A conformal image of the disc, of degree 13 and with twofold symmetry

The region is the image of |z| < 1 under f = z + z³/3 + 2z⁵/15 + 2z⁷/21 + z⁹/27 + z¹¹/33 + z¹³/39. Bound the lowest eigenvalue λ of the continuum −∇² with a hard wall.

Bounds are rounded outwards (lower ones down, upper ones up). Gaps and percentages come from the printed bounds.

Here f′ = 1 + z² + 2z⁴/3 + 2z⁶/3 + z⁸/3 + z¹⁰/3 + z¹²/3. As (1 − z²)f′ = 1 − z⁴/3 − z⁸/3 − z¹⁴/3 has a positive real part, f is close-to-convex and so one-to-one (Kaplan). Pulled back to the disc, with z = r exp(iθ), the problem is −∇²ψ = λ|f′|²ψ. The area is π(1 + 1/3 + 4/45 + 4/63 + 1/81 + 1/99 + 1/117) ≤ 1.51671π, so with j = 2.4048255…, Faber–Krahn gives λ ≥ j²/1.51671 ≥ 3.812. The trial state 1 − r² gives λ ≤ 1/(1/6 + 1/60 + 2/945 + 1/1134 + 1/8910 + 1/15444 + 1/24570) ≤ 5.361. The torsion function solves −∇²w₁ = |f′|² term by term:

source | term of w₁ | ∫source×w₁/π
1 | (1 − r²)/4 | 0.152193
r⁴ | (1 − r⁶)/36 | 0.027108
4r⁸/9 | (1 − r¹⁰)/225 | 0.004989
4r¹²/9 | (1 − r¹⁴)/441 | 0.002731
r¹⁶/9 | (1 − r¹⁸)/2916 | 0.000431
r²⁰/9 | (1 − r²²)/4356 | 0.000297
r²⁴/9 | (1 − r²⁶)/6084 | 0.000217
2r² × cos 2θ | (r² − r⁴)/6 × cos 2θ | 0.019569
4r⁶/3 × cos 2θ | (r² − r⁸)/45 × cos 2θ | 0.005459
8r¹⁰/9 × cos 2θ | 2(r² − r¹²)/315 × cos 2θ | 0.002005
4r¹⁴/9 × cos 2θ | (r² − r¹⁶)/567 × cos 2θ | 0.000636
2r¹⁸/9 × cos 2θ | (r² − r²⁰)/1782 × cos 2θ | 0.000220
2r²²/9 × cos 2θ | (r² − r²⁴)/2574 × cos 2θ | 0.000161
4r⁴/3 × cos 4θ | (r⁴ − r⁶)/15 × cos 4θ | 0.002593
4r⁸/3 × cos 4θ | (r⁴ − r¹⁰)/63 × cos 4θ | 0.001439
4r¹²/9 × cos 4θ | (r⁴ − r¹⁴)/405 × cos 4θ | 0.000306
4r¹⁶/9 × cos 4θ | (r⁴ − r¹⁸)/693 × cos 4θ | 0.000212
2r²⁰/9 × cos 4θ | (r⁴ − r²²)/2106 × cos 4θ | 0.000078
4r⁶/3 × cos 6θ | (r⁶ − r⁸)/21 × cos 6θ | 0.000882
2r¹⁰/3 × cos 6θ | (r⁶ − r¹²)/162 × cos 6θ | 0.000280
4r¹⁴/9 × cos 6θ | (r⁶ − r¹⁶)/495 × cos 6θ | 0.000129
4r¹⁸/9 × cos 6θ | (r⁶ − r²⁰)/819 × cos 6θ | 0.000095
2r⁸/3 × cos 8θ | (r⁸ − r¹⁰)/54 × cos 8θ | 0.000138
2r¹²/3 × cos 8θ | (r⁸ − r¹⁴)/198 × cos 8θ | 0.000096
4r¹⁶/9 × cos 8θ | (r⁸ − r¹⁸)/585 × cos 8θ | 0.000047
2r¹⁰/3 × cos 10θ | (r¹⁰ − r¹²)/66 × cos 10θ | 0.000066
2r¹⁴/3 × cos 10θ | (r¹⁰ − r¹⁶)/234 × cos 10θ | 0.000048
2r¹²/3 × cos 12θ | (r¹² − r¹⁴)/78 × cos 12θ | 0.000023

The last column adds up to m₁ ≤ 0.22245. The disc with the same torsional rigidity πm₁ has a lower level (Kohler-Jobin), so λ ≥ j²/√(8m₁) ≥ 4.3351. Iterate −∇²wₙ₊₁ = |f′|²wₙ exactly, with mₙ = ∫|f′|²wₙ/π and m₀ = area/π. Then wₙ has the energy m₂ₙ₋₁/m₂ₙ, an upper bound, and the variance m₂ₙ₋₂/m₂ₙ − (m₂ₙ₋₁/m₂ₙ)². From below, Payne–Rayner's (∫ψ)² ≥ (4π/λ)∫ψ² gives λ²ⁿ⁺¹ ≥ 4/m₂ₙ, and Temple can use λ₂ ≥ 7.62, twice Faber–Krahn's bound (Krahn–Szegő).

n | m₂ₙ₋₁ | m₂ₙ | variance | Payne–Rayner | Temple | upper | Temple's gap/upper | time so far
1 | 0.2224484 | 0.04315660 | 8.576 | 4.5255 | 1.676 | 5.1545 | 67% | 8 ms
2 | 0.008665025 | 0.001753686 | 0.195 | 4.6948 | 4.868 | 4.9411 | 1.5% | 60 ms
3 | 0.0003557864 | 7.224215×10⁻⁵ | 0.0203 | 4.7600 | 4.9173 | 4.92492 | 0.15% | 0.2 s

The best mixtures of the first two, three and four iterates put λ in [4.885, 4.930], [4.9214, 4.9226] and [4.922531, 4.922536]. Against the last upper bound, Faber–Krahn is 23% too low, and Kohler-Jobin 12%.